Contact forces on a line: energy bounds for AAB, ABB and AABB with masses 2 : 1

Particles on a continuous line, at zero total momentum, have H = Σpᵢ²/2mᵢ − Σgᵢⱼ δ(xᵢ − xⱼ), with ħ = 1, masses m_A = 2 and m_B = 1, and couplings g_AA = 1, g_AB = 2 and g_BB = 2. Like particles are bosons. Bound the bottom E of the spectrum of AAB, ABB and AABB, and test its stability.

Bounds given as decimals are rounded outwards (lower ones down, upper ones up), and decimal values of ε down. Percentages come from the printed numbers.

Pairs. If the kinetic energy is shared out as Σaᵢⱼpᵢⱼ², with pᵢⱼ conjugate to xᵢ − xⱼ, each attractive pair contributes at least −g²/4a. With μ the reduced mass, the naive a = 1/[2μ(N − 1)], for N particles, drops the pairs' overall motion, and Hall and Post's a = (mᵢ + mⱼ)/(2μΣm) does not. Their optimized version also mixes spectators' momenta into each pᵢⱼ (particles are numbered alphabetically). Percentages are gaps to the best upper bound, relative to its size.
For AAB, the attractive pairs AA and AB get a = (1/4, 3/8) and E ≥ −1 + 2 × (−8/3) = −19/3 (52%), or a = (2/5, 9/20) and E ≥ −5/8 + 2 × (−20/9) = −365/72 (21%). With p₁₂ = (p₁ − p₂)/2 and p₁₃ = (p₁ − p₃)/2 + (1/36)p₂, the shares can be a = (0.26115, 0.53553), rounded down, and E ≥ −4.692 (12%).
For ABB, the attractive pairs AB and BB get a = (3/8, 1/2) and E ≥ 2 × (−8/3) − 2 = −22/3 (50%), or a = (9/16, 1/2) and E ≥ 2 × (−16/9) − 2 = −50/9 (14%). With p₁₂ = (p₁ − p₂)/2 + (1/8)p₃ and p₂₃ = (p₂ − p₃)/2, the shares can be a = (0.5289, 0.5867), rounded down, and E ≥ −5.486 (12%).
For AABB, the attractive pairs AA, AB and BB get a = (1/6, 1/4, 1/3) and E ≥ −3/2 + 4 × (−4) − 3 = −41/2 (81%), or a = (1/3, 3/8, 1/3) and E ≥ −3/4 + 4 × (−8/3) − 3 = −173/12 (27%). With p₁₂ = (p₁ − p₂)/2, p₁₃ = (p₁ − p₃)/2 + (1/16)p₂ + (3/32)p₄ and p₃₄ = (p₃ − p₄)/2, the shares can be a = (0.19406, 0.39958, 0.43652), rounded down, and E ≥ −13.59 (20%).

Orderings. Cut space into the orderings of the particles, and split each contact's g into shares y and y′ for the two orderings that meet there. In one ordering, give the particles numbers u that step up by y from left to right. Completing the squares |∂ᵢΨ + 2mᵢuᵢΨ|², with Σmu shifted to 0, absorbs those shares and leaves the energy ε = −2[Σmu² − (Σmu)²/Σm], so E ≥ min ε. One choice is y = g/2. Another is Barta's, 2mᵢuᵢ = −∂ᵢ ln ψ for ψ = exp(−Σκᵢⱼ|xᵢ − xⱼ|) with κ = μg, and then ε is ψ's local energy. Mirror images are counted together.
For AAB, κ = 1 (AA) and 4/3 (AB).
ordering | ε for y = g/2 | 2mu from ψ | its ε
AAB | −3 | −7/3, −1/3, 8/3 | −89/18
ABA | −8 | −7/3, 0, 7/3 | −49/18
Halving is limited by ABA, where u = (0, 1, 2) and E ≥ −2[9 − 5²/5] = −8 (92%). Barta's choice is limited by AAB, and gives E ≥ −89/18 (18%).
For ABB, κ = 4/3 (AB) and 1 (BB).
ordering | ε for y = g/2 | 2mu from ψ | its ε
ABB | −11/2 | −8/3, 1/3, 7/3 | −41/9
BAB | −4 | −7/3, 0, 7/3 | −49/9
Halving is limited by ABB, where u = (0, 1, 2) and E ≥ −2[5 − 3²/4] = −11/2 (13%). Barta's choice is limited by BAB, and gives E ≥ −49/9 (11%).
For AABB, κ = 1 (AA), 4/3 (AB) and 1 (BB).
ordering | ε for y = g/2 | 2mu from ψ | its ε
AABB | −29/3 | −11/3, −5/3, 5/3, 11/3 | −73/6
ABAB | −44/3 | −11/3, −1, 1, 11/3 | −65/6
ABBA | −19 | −11/3, −1, 1, 11/3 | −139/18
BAAB | −27/4 | −11/3, −1, 1, 11/3 | −251/18
Halving is limited by ABBA, where u = (0, 1, 2, 3) and E ≥ −2[23 − 9²/6] = −19 (68%). Barta's choice is limited by BAAB, and gives E ≥ −251/18 (23%).

Best shares. Maximizing min ε, with y + y′ ≥ g at each contact, is a convex problem, whose solution is rounded here. The last column compares its multipliers with the orderings' probabilities in the best one-term trial state, each rounded so that they add up to 1. For AAB:
ordering | y | ε | probability
AAB | 0.5, 1.274 | −4.217 | 0.704 / 0.667
ABA | 0.726, 0.726 | −4.217 | 0.296 / 0.333
So E ≥ −4.217 (0.96%, 0.05 s).
For ABB:
ordering | y | ε | probability
ABB | 0.894, 1 | −4.887 | 0.613 / 0.630
BAB | 1.106, 1.106 | −4.893 | 0.387 / 0.370
So E ≥ −4.893, and with six decimals in y, E ≥ −4.8890 (0.11%, <0.01 s).
For AABB:
ordering | y | ε | probability
AABB | 0.5, 1.176, 1 | −11.40 | 0.328 / 0.315
ABAB | 0.6, 0.824, 1.36 | −11.39 | 0.334 / 0.342
ABBA | 0.64, 1, 0.64 | −11.40 | 0.128 / 0.153
BAAB | 1.4, 0.5, 1.4 | −11.39 | 0.210 / 0.190
So E ≥ −11.40, and with six decimals in y, E ≥ −11.391 (0.47%, 0.02 s).

Upper bounds. The state exp(−Σ c × gap between neighbours) is continuous if each rate c depends only on the two groups that the gap separates, and an ordering then has weight Π1/c, as does its mirror image.
For AAB, ψ has c = 7/3 (A|AB) and 8/3 (B|AA), and the weighted mean of its ε gives E ≤ −91/22. Rates (2.5, 2.5) give −4.166, and a sum of six such terms gives −4.177 (0.2 s).
For ABB, ψ has c = 8/3 (A|BB) and 7/3 (B|AB), and the weighted mean of its ε gives E ≤ −161/33. Rates (2.7, 2.3) give −4.8819, and a sum of six such terms gives −4.8838 (0.2 s).
For AABB, ψ has c = 11/3 (A|ABB), 11/3 (B|AAB), 16/3 (AA|BB) and 14/3 (AB|AB), and the weighted mean of its ε gives E ≤ −517/46. Rates (3.9, 3.5, 5.2, 4.8) give −11.310, and a sum of six such terms gives −11.338 (2.9 s).

Result. The same method bounds the fragments, whose energies are the break-up thresholds. For AAB, −4.217 ≤ E ≤ −4.177. The thresholds obey E(AB) ≥ −4/3 and E(AA) ≥ −1/2, so AAB is stable by at least 2.8. For ABB, −4.8890 ≤ E ≤ −4.8838. The thresholds obey E(AB) ≥ −4/3 and E(BB) ≥ −1, so ABB is stable by at least 3.5. For AABB, −11.391 ≤ E ≤ −11.338. The thresholds obey E(ABB) ≥ −4.889, E(AAB) ≥ −4.217, E(AB) + E(AB) ≥ −2.667 and E(BB) + E(AA) ≥ −1.500, so AABB is stable by at least 6.4.